Lattice gas on the square bilayer, with a hard core, V₁′, V₂, V₂′ and V₃

The infinite square bilayer consists of the integer points (x, y, z) with z = 0 or 1, with metric R² = x² + y² + z². Each site has an occupation n = 0 or 1, and H = Σ V nᵢnⱼ, counting each pair once, with couplings labelled by symmetry class. No two particles may form a pair of class 1.

class | R² | example | pairs per site
1 | 1 | (0,0,0) to (1,0,0), Δz = 0 | 2
1′ | 1 | (0,0,0) to (0,0,1), Δz = ±1 | 1/2
2 | 2 | (0,0,0) to (1,0,1), Δz = ±1 | 2
2′ | 2 | (0,0,0) to (1,1,0), Δz = 0 | 2
3 | 3 | (0,0,0) to (1,1,1) | 2

Bound the least energy per site E₀ at each density θ from 0 to close packing, for (V₁′, V₂, V₂′, V₃) = (10, 2, 4, 1), (12, 3, 5, 2), (20, 13, 20, 21) and (3, 2, 2, 1).

With spatial averages θ = ⟨n⟩ and P = ⟨nᵢnⱼ⟩, the energy per site is E = (1/2)V₁′P₁′ + 2V₂P₂ + 2V₂′P₂′ + 2V₃P₃. An inequality that holds in every state of a small cluster can be averaged over all the cluster's symmetry images. That makes it a linear constraint on these moments in any configuration, periodic or not. Below, a, b, c, … are the values on a cluster's sites, in order, and brackets give the classes of their pairs. Coexisting domains of two structures attain the chord between their points (θ, E). Kanamori's method proves a chord to be E₀ by writing E minus the chord as a sum of nonnegative terms.

For (10, 2, 4, 1), E = 5P₁′ + 4P₂ + 8P₂′ + 2P₃. A search of periodic cells suggests these structures, with moments (θ, P₁′, P₂, P₂′, P₃):
I: the empty lattice; (0, 0, 0, 0, 0); E = 0
II: particles only at (0,0,1), with periods (2,0,0), (0,2,0) (8-site cell); (1/8, 0, 0, 0, 0); E = 0
III: particles only at (0,0,0), (1,1,1), with periods (2,0,0), (0,2,0) (8-site cell); (1/4, 0, 0, 0, 1/4); E = 1/2
IV: particles only at (0,0,0), (1,0,1), (0,1,1), with periods (2,0,0), (0,2,0) (8-site cell); (3/8, 0, 1/4, 1/4, 0); E = 3
V: particles only where x + y + z ≡ 0 mod 2 (4-site cell); (1/2, 0, 1/2, 1/2, 0); E = 6

Chord I–II is exact, as E = 5P₁′ + 4P₂ + 8P₂′ + 2P₃ ≥ 0.
On the cube a (0,0,0), b (1,0,0), c (0,1,0), d (1,1,0), e (0,0,1), f (1,0,1), g (0,1,1), k (1,1,1) [ab, ac, bd, cd, ef, eg, fk, gk excluded; ae, bf, cg, dk in class 1′; af, ag, be, bk, ce, ck, df, dg in 2; ad, bc, ek, fg in 2′; ak, bg, cf, de in 3], the integer N = a+b+c+d+e+f+g+k has ⟨N⟩ = 8θ and ⟨N²⟩ = 8θ + 8P₁′ + 16P₂ + 8P₂′ + 8P₃, so (N−1)(N−2) ≥ 0 gives L₁ = 1 − 8θ + 4P₁′ + 8P₂ + 4P₂′ + 4P₃ ≥ 0.
Chord II–III is exact, as E − (4θ − 1/2) = (1/2)L₁ + 3P₁′ + 6P₂′ ≥ 0.
On the square a (0,0,0), b (1,0,0), c (0,1,0), d (1,1,0) [ab, ac, bd, cd excluded; ad, bc in 2′], N = a+b+c+d has ⟨N⟩ = 4θ and ⟨N²⟩ = 4θ + 4P₂′, so (N−1)(N−2) ≥ 0 gives L₂ = 1 − 4θ + 2P₂′ ≥ 0.
On the sites of L₁, N = a+b+c+d+e+f+g+k has ⟨N⟩ = 8θ and ⟨N²⟩ = 8θ + 8P₁′ + 16P₂ + 8P₂′ + 8P₃, so (N−2)(N−3) ≥ 0 gives L₃ = 3 − 16θ + 4P₁′ + 8P₂ + 4P₂′ + 4P₃ ≥ 0.
Chord III–IV is exact, as E − (20θ − 9/2) = 3L₂ + (1/2)L₃ + 3P₁′ ≥ 0.
On the square a (0,0,0), b (1,0,0), c (0,0,1), d (1,0,1) [ab, cd excluded; ac, bd in 1′; ad, bc in 2], N = a+b+c+d has ⟨N⟩ = 4θ and ⟨N²⟩ = 4θ + 4P₁′ + 4P₂, so (N−1)(N−2) ≥ 0 gives L₄ = 1 − 4θ + 2P₁′ + 2P₂ ≥ 0.
Chord IV–V is exact, as E − (24θ − 6) = 4L₂ + 2L₄ + P₁′ + 2P₃ ≥ 0.
On (0,0,0), (1,1,0) [in class 2′], L₅ = ⟨a(1−b)⟩ = θ − P₂′ ≥ 0.
Also 1/2 − θ = (1/2)L₂ + L₅, so V is close-packed.

So at chemical potential μ the ground state has θ = 1/8 for 0 < μ < 4, θ = 1/4 for 4 < μ < 20 and θ = 3/8 for 20 < μ < 24. A linear program at fixed θ also bounds E₀, starting from the range that the one-site moment leaves each term alone (Fréchet's inequalities). The table gives its bound at the θ of II, III, IV and V as larger clusters are admitted, and the worst gap there, relative to |E| = 6 of V.

θ | 1/8 | 1/4 | 3/8 | 1/2 | gap
each term alone (Fréchet) | 0 | 0 | 0 | 0 | 100%
plus L on ≤ 4 sites | 0 | 0 | 3 | 6 | 8.3%
plus L on ≤ 8 sites | 0 | 1/2 | 3 | 6 | 0

For (12, 3, 5, 2), E = 6P₁′ + 6P₂ + 10P₂′ + 4P₃. The candidates are:
I: θ = 0, E = 0
II: θ = 1/8, E = 0
VI: particles only at (0,0,0), (0,1,1), with periods (2,0,0), (0,2,0) (8-site cell); (1/4, 0, 1/8, 0, 0); E = 3/4
IV: θ = 3/8, E = 4
V: θ = 1/2, E = 8

Chord I–II is exact, as E = 6P₁′ + 6P₂ + 10P₂′ + 4P₃ ≥ 0.
Chord II–VI is exact, as E − (6θ − 3/4) = (3/4)L₁ + 3P₁′ + 7P₂′ + P₃ ≥ 0.
Chord VI–IV is exact, as E − (26θ − 23/4) = (7/2)L₂ + (3/4)L₃ + 3P₁′ + P₃ ≥ 0.
Chord IV–V is exact, as E − (32θ − 8) = 5L₂ + 3L₄ + 4P₃ ≥ 0.
So θ = 1/8 for 0 < μ < 6, θ = 1/4 for 6 < μ < 26 and θ = 3/8 for 26 < μ < 32. At θ = 1/2 the linear program's bound, with Fréchet's inequalities always kept, drops from 8 to 4 without L₂ and 29/4 without L₄. No other single L matters there.

For (20, 13, 20, 21), E = 10P₁′ + 26P₂ + 40P₂′ + 42P₃. The candidates are:
I: θ = 0, E = 0
II: θ = 1/8, E = 0
VII: particles only at (0,0,0), (0,0,1), with periods (2,0,0), (0,2,0) (8-site cell); (1/4, 1/4, 0, 0, 0); E = 5/2
IV: θ = 3/8, E = 33/2
V: θ = 1/2, E = 33

Chord I–II is exact, as E = 10P₁′ + 26P₂ + 40P₂′ + 42P₃ ≥ 0.
Chord II–VII is exact, as E − (20θ − 5/2) = (5/2)L₁ + 6P₂ + 30P₂′ + 32P₃ ≥ 0.
On the rectangle a (0,0,0), b (0,1,0), c (1,0,1), d (1,1,1) [ab, cd excluded; ac, bd in 2; ad, bc in 3], N = a+b+c+d has ⟨N⟩ = 4θ and ⟨N²⟩ = 4θ + 4P₂ + 4P₃, so (N−1)(N−2) ≥ 0 gives L₆ = 1 − 4θ + 2P₂ + 2P₃ ≥ 0.
Chord VII–IV is exact, as E − (112θ − 51/2) = 15L₂ + (5/2)L₃ + 3L₆ + 26P₃ ≥ 0.
Chord IV–V is exact, as E − (132θ − 33) = 20L₂ + 5L₄ + 8L₆ + 26P₃ ≥ 0.
So θ = 1/8 for 0 < μ < 20, θ = 1/4 for 20 < μ < 112 and θ = 3/8 for 112 < μ < 132. At θ = 1/2 the linear program's bound drops from 33 to 31/2 without L₂ and 113/4 without L₆. No other single L matters there.

For (3, 2, 2, 1), E = (3/2)P₁′ + 4P₂ + 4P₂′ + 2P₃. The candidates are:
I: θ = 0, E = 0
II: θ = 1/8, E = 0
VII: θ = 1/4, E = 3/8
VIII: particles only at (0,0,0), (1,1,0), (0,0,1), with periods (2,0,0), (0,2,0) (8-site cell); (3/8, 1/4, 0, 1/4, 1/4); E = 15/8
IX: particles only where x + y ≡ 0 mod 2 (4-site cell); (1/2, 1/2, 0, 1/2, 1/2); E = 15/4

Chord I–II is exact, as E = (3/2)P₁′ + 4P₂ + 4P₂′ + 2P₃ ≥ 0.
Chord II–VII is exact, as E − (3θ − 3/8) = (3/8)L₁ + P₂ + (5/2)P₂′ + (1/2)P₃ ≥ 0.
Chord VII–VIII is exact, as E − (12θ − 21/8) = (5/4)L₂ + (3/8)L₃ + (1/4)L₆ + (1/2)P₂ ≥ 0.
Chord VIII–IX is exact, as E − (15θ − 15/4) = 2L₂ + (3/4)L₄ + L₆ + (1/2)P₂ ≥ 0.
So θ = 1/8 for 0 < μ < 3, θ = 1/4 for 3 < μ < 12 and θ = 3/8 for 12 < μ < 15. At θ = 1/2 the linear program's bound drops from 15/4 to 9/4 without L₂, 27/8 without L₄ and 13/4 without L₆. No other single L matters there.

The searches whose results were kept took 0.03 s, with candidate clusters and inequalities already listed.